Weighted clusters for the transverse-field Ising antiferromagnet on a bond-depleted checkerboard lattice, J = (0.5, 0.5, 1), h = 0.8

Spins 1/2 with Pauli matrices X, Y, Z sit on an infinite checkerboard lattice with 1/6 of its bonds removed. Its 2D cell has eight sites (A1 to A8), and A7(−1,−1) is A7 shifted by (−1,−1) cells. Each cell's 20 bonds form three symmetry classes:
class 1, J₁ = 0.5: A1–A2, A1–A3, A2–A6, A3–A6, A4–A7(−1,−1), A4–A8, A5–A7, A5–A8(1,1) (making squares)
class 2, J₂ = 0.5: A1–A4, A2–A7(0,−1), A3–A8(0,1), A5–A6 (making dimers)
class 3, J₃ = 1: A1–A8, A1–A8(0,1), A2–A4, A2–A4(1,0), A3–A5, A3–A5(−1,0), A6–A7, A6–A7(0,−1) (making chains)
H = Σ J ZᵢZⱼ − h Σ Xᵢ counts each bond once, with h = 0.8. Bound the ground-state energy per site, e.

Bounds are rounded outwards (lower ones down, upper ones up), and a tiny safety margin can shift even round values. Gaps and percentages come from the printed numbers.

Let z₁, z₂, z₃ be the means of ⟨ZZ⟩ over each class and x that of ⟨X⟩ over the sites. Then e = 0.5 z₁ + 0.25 z₂ + z₃ − 0.8 x. A site's X term anticommutes with its half of its bonds, of norm 1.75. Their squares add, so e ≥ −√(0.8² + 1.75²) ≥ −1.9242.

Any state bounds e from above. These repeat a unit along the given cell vectors, perhaps with commuting or disjoint gates on top, so that interval arithmetic can evaluate them on the infinite lattice.
optimized unit | repeated by | e ≤
eight unentangled spins | (1,0) (0,1) | −1.3779
eight spins with 20 commuting gates exp(−iθSᶻSᶻ), one a bond, in local axes | (1,0) (0,1) | −1.3801
one 16-site cluster | (1,1) (1,−1) | −1.3795
one 16-site cluster joined by four 4-site gates | (1,0) (0,2) | −1.3802

For Anderson's cluster bound, spread one cell's total couplings, 4 for z₁, 2 for z₂, 8 for z₃ and −6.4 for x, over the matching terms in a cluster, to make an operator W. Averaged over its symmetry copies, ⟨W⟩ = 8e in the ground state, so e ≥ λ/8 for its lowest eigenvalue λ. The weights can be tuned, and other terms added with weights that cancel over equivalent places, since neither changes that average. These are five of 46 clusters tried with tuned weights, each the best trade-off of bound and simplicity in its size range, except IV, picked as a weaker contrast:
I, A1 with four of its five neighbours: A1, A3, A8(0,1), A2, A8
II, A1 with its five neighbours and one further site: A1, A2, A4, A8, A3, A8(0,1), A2(−1,0)
III, a class-2 bond with its six neighbours: A1, A4, A2, A8, A3, A7(−1,−1), A2(−1,0), A8(0,1)
IV, a hexagon with two of its ten neighbours: A1, A2, A7(0,−1), A5(0,−1), A3(0,−1), A8, A4, A6(0,−1)
V, a hexagon with four of its ten neighbours: A1, A2, A7(0,−1), A5(0,−1), A3(0,−1), A8, A4, A6(0,−1), A6, A4(1,0)

The table has certified lower bounds on e, with the number of free weights in brackets. The gap is from a row's best bound to the best trial state's energy, relative to that energy's magnitude, 1.3802.
cluster | sites | bonds by class | equal weights | tuned weights | added pair terms | added three-site terms | gap | seconds
I | 5 | 2+1+2 | −1.5343 | −1.3860 (6) | −1.3857 (10) | none free | 0.40% | <0.1
II | 7 | 3+2+4 | −1.4505 | −1.3833 (12) | −1.3821 (33) | −1.3818 (110) | 0.12% | 1
III | 8 | 4+3+4 | −1.4779 | −1.3825 (6) | −1.3815 (15) | −1.3814 (29) | 0.087% | 0.7
IV | 8 | 4+4+4 | −1.6128 | −1.3933 (2) | −1.3916 (4) | none free | 0.83% | 0.2
V | 10 | 6+4+6 | −1.4095 | −1.3823 (10) | −1.3812 (34) | −1.3810 (146) | 0.058% | 44
On V, tuned weights close 93% of the gap from −1.4095, added pair terms 3.8% and added three-site terms 0.68%. The 7 sites of II beat the 8 of IV by 0.0098.

Number the sites of I from 1 to 5. Each row's terms share its weight evenly.
for | terms | equal weight | mean in a ground state of that W | tuned weight
z₁ | 1–2 | 2 | −0.084 | 2.4
z₁ | 1–4 | 2 | −0.803 | 1.6
z₂ | 2–3 | 2 | 0.011 | 2
z₃ | 1–3 | 4 | −0.884 | 3.5
z₃ | 1–5 | 4 | −0.922 | 4.5
x | 1 | −1.28 | 0.213 | −4.1
x | 2 | −1.28 | 0.985 | 0
x | 3 | −1.28 | 0.426 | −0.4
x | 4 | −1.28 | 0.586 | −0.5
x | 5 | −1.28 | 0.365 | −1.4
Equal weights let x be 0.213 on site 1 but 0.985 on the equivalent site 2. Tuning gives these two terms the weights −4.1 and 0, and both means become 0.364 in a mixture of the tuned W's lowest states. With these rounded weights, interval Cholesky factorization proves W ≥ −11.0893, so e ≥ −1.3862. The table's −1.3860 comes from a separate certificate, with the weights tuned to seven decimals.

The best lower bound is the table's entry for V with added three-site terms, whose certificate isn't printed. So −1.3810 ≤ e ≤ −1.3802. Diagonalizing 16 sites with periods (1,1) (1,−1) gives an uncertified −1.3803.

Retuning cluster V, without added terms, at other values of h gives these bounds, beside its uncertified means:
h | e ≥ | z₁ | z₂ | z₃ | x
0.2 | −1.2581 | −0.99 | 0.99 | −0.99 | 0.08
0.4 | −1.2823 | −0.97 | 0.97 | −0.97 | 0.16
0.6 | −1.3233 | −0.94 | 0.94 | −0.94 | 0.25
1 | −1.4618 | −0.77 | 0.76 | −0.81 | 0.46
1.2 | −1.5668 | −0.60 | 0.55 | −0.69 | 0.60
1.6 | −1.8543 | −0.29 | 0.17 | −0.46 | 0.81
Used as a trial state at another h, the original ground state has energy e + (−x)(h − 0.8), which can't be below that row's bound. Since e ≤ −1.3802, h = 1 gives x ≤ (−1.4618 + 1.3802)/(−0.2) ≤ 0.408 and h = 0.6 gives x ≥ (−1.3233 + 1.3802)/0.2 ≥ 0.284.